The saturation field of a Heisenberg magnet on an infinite decorated chain of four sites per cell

Site i has spin sᵢ and spin vector Sᵢ (ħ = 1). H is the sum of h over all shifts of the site numbers by multiples of 4. When −BΣᵢ Sᵢᶻ is added, the fully polarized state is a ground state exactly when B ≥ B*. Enclose B* for
  (a) h = 2S₁·S₂ + S₁·S₃ + 2S₁·S₄ + S₂·S₄ + S₂·S₅ + 2S₃·S₅ + S₄·S₅ + S₄·S₇, with spin 1/2 on sites 1, 2 and 3; 1 on site 4
  (b) h = S₁·S₂ + S₁·S₃ + S₁·S₄ + S₂·S₄ + S₂·S₅ + S₃·S₅ + S₄·S₅ + S₄·S₇, with spin 1 on sites 1 and 2; 1/2 on sites 3 and 4
  (c) h = S₁·S₂ + S₁·S₃ + S₁·S₄ + S₂·S₄ + S₂·S₅ + S₃·S₅ + S₄·S₅ + S₄·S₇, with all spins 1
  (d) h = S₁·S₂ + S₁·S₃ + S₁·S₄ + S₂·S₄ + S₂·S₅ + S₃·S₅ + S₄·S₅ + S₄·S₇, with all spins 1/2

(a) Put nᵢ = sᵢ − Sᵢᶻ ≥ 0 and let J be the couplings. Counted from the polarized state, the energy is Σ Jnᵢnⱼ + Σ (B − Σⱼ Jsⱼ)nᵢ plus the transverse exchange. With |A|² = A†A, that exchange is the cross part of W/2, where
  W = (1/2)|S₁⁺ + 4S₂⁺|² + |S₁⁺ + 2S₄⁺|² + (1/2)|4S₃⁺ + S₅⁺|² + (1/2)|2S₂⁺ + S₄⁺ + S₅⁺|² + (1/2)|S₄⁺ + S₅⁺ + 2S₇⁺|² + translates.
The rest of W is Σ κᵢSᵢ⁻Sᵢ⁺, and Sᵢ⁻Sᵢ⁺ = nᵢ(2sᵢ + 1 − nᵢ) ≤ 2sᵢnᵢ. Both W and Σ Jnᵢnⱼ are nonnegative and can be dropped. So no number of flips lowers the energy once B ≥ Σⱼ Jsⱼ + κᵢsᵢ at every site:
site | Σⱼ Jsⱼ | κᵢ | field
1 | 6 | 1/2 + 1 + 1/2 + 1/2 + 1/2 = 3 | 15/2
2 | 5/2 | 8 + 2 = 10 | 15/2
3 | 5/2 | 8 + 2 = 10 | 15/2
4 | 5/2 | 4 + 1/2 + 1/2 = 5 | 15/2
So B* ≤ 15/2.

One magnon, made by Σ uᵢSᵢ⁻, lowers the energy if B < Σ Jsᵢsⱼ(uᵢ − uⱼ)²/Σ sᵢuᵢ². With u = (4, −1, −1, −1) in every cell,
  B* ≥ [3·5²]/[(1/2)·4² + 2·1²] = 15/2 = 7.5. The bounds meet, so B* = 15/2 = 7.5.

(b) Now
  W = (1/4)|S₁⁺ + 2S₂⁺|² + (1/8)|S₁⁺ + 4S₃⁺|² + (1/2)|2S₂⁺ + S₅⁺|² + (1/4)|4S₃⁺ + S₅⁺|² + (1/8)|4S₄⁺ + S₅⁺|² + (1/2)|S₁⁺ + S₂⁺ + 2S₄⁺|² + (1/4)|2S₄⁺ + S₅⁺ + 2S₇⁺|² + translates.
It is enough that B reach these fields:
site | Σⱼ Jsⱼ | κᵢ | field
1 | 4 | 1/4 + 1/8 + 1/2 + 1/4 + 1/8 + 1/2 + 1/4 = 2 | 6
2 | 5/2 | 1 + 2 + 1/2 = 7/2 | 6
3 | 5/2 | 2 + 4 + 1 = 7 | 6
4 | 7/2 | 2 + 2 + 1 = 5 | 6
So B* ≤ 6.

With u = (2, −1, −1, −1) in every cell,
  B* ≥ [4·3²]/[2² + 2·1²] = 6. The bounds meet, so B* = 6.

(c) Now
  W = (1/3)|S₁⁺ + 3S₂⁺|² + (1/3)|S₁⁺ + 3S₄⁺|² + (1/3)|3S₃⁺ + S₅⁺|² + (1/2)|2S₂⁺ + S₄⁺ + S₅⁺|² + (1/2)|S₄⁺ + S₅⁺ + 2S₇⁺|² + translates.
It is enough that B reach these fields:
site | Σⱼ Jsⱼ | κᵢ | field
1 | 6 | 1/3 + 1/3 + 1/3 + 1/2 + 1/2 = 2 | 8
2 | 3 | 3 + 2 = 5 | 8
3 | 3 | 3 + 2 = 5 | 8
4 | 4 | 3 + 1/2 + 1/2 = 4 | 8
So B* ≤ 8.

With u = (3, −1, −1, −1) in every cell,
  B* ≥ [6·4²]/[3² + 3·1²] = 8. The bounds meet, so B* = 8.

(d) Now
  W = (1/3)|S₁⁺ + 3S₂⁺|² + (1/3)|S₁⁺ + 3S₄⁺|² + (1/3)|3S₃⁺ + S₅⁺|² + (1/2)|2S₂⁺ + S₄⁺ + S₅⁺|² + (1/2)|S₄⁺ + S₅⁺ + 2S₇⁺|² + translates.
It is enough that B reach these fields:
site | Σⱼ Jsⱼ | κᵢ | field
1 | 3 | 1/3 + 1/3 + 1/3 + 1/2 + 1/2 = 2 | 4
2 | 3/2 | 3 + 2 = 5 | 4
3 | 3/2 | 3 + 2 = 5 | 4
4 | 2 | 3 + 1/2 + 1/2 = 4 | 4
So B* ≤ 4.

With u = (3, −1, −1, −1) in every cell,
  B* ≥ [(3/2)·4²]/[(1/2)·3² + (3/2)·1²] = 4. The bounds meet, so B* = 4.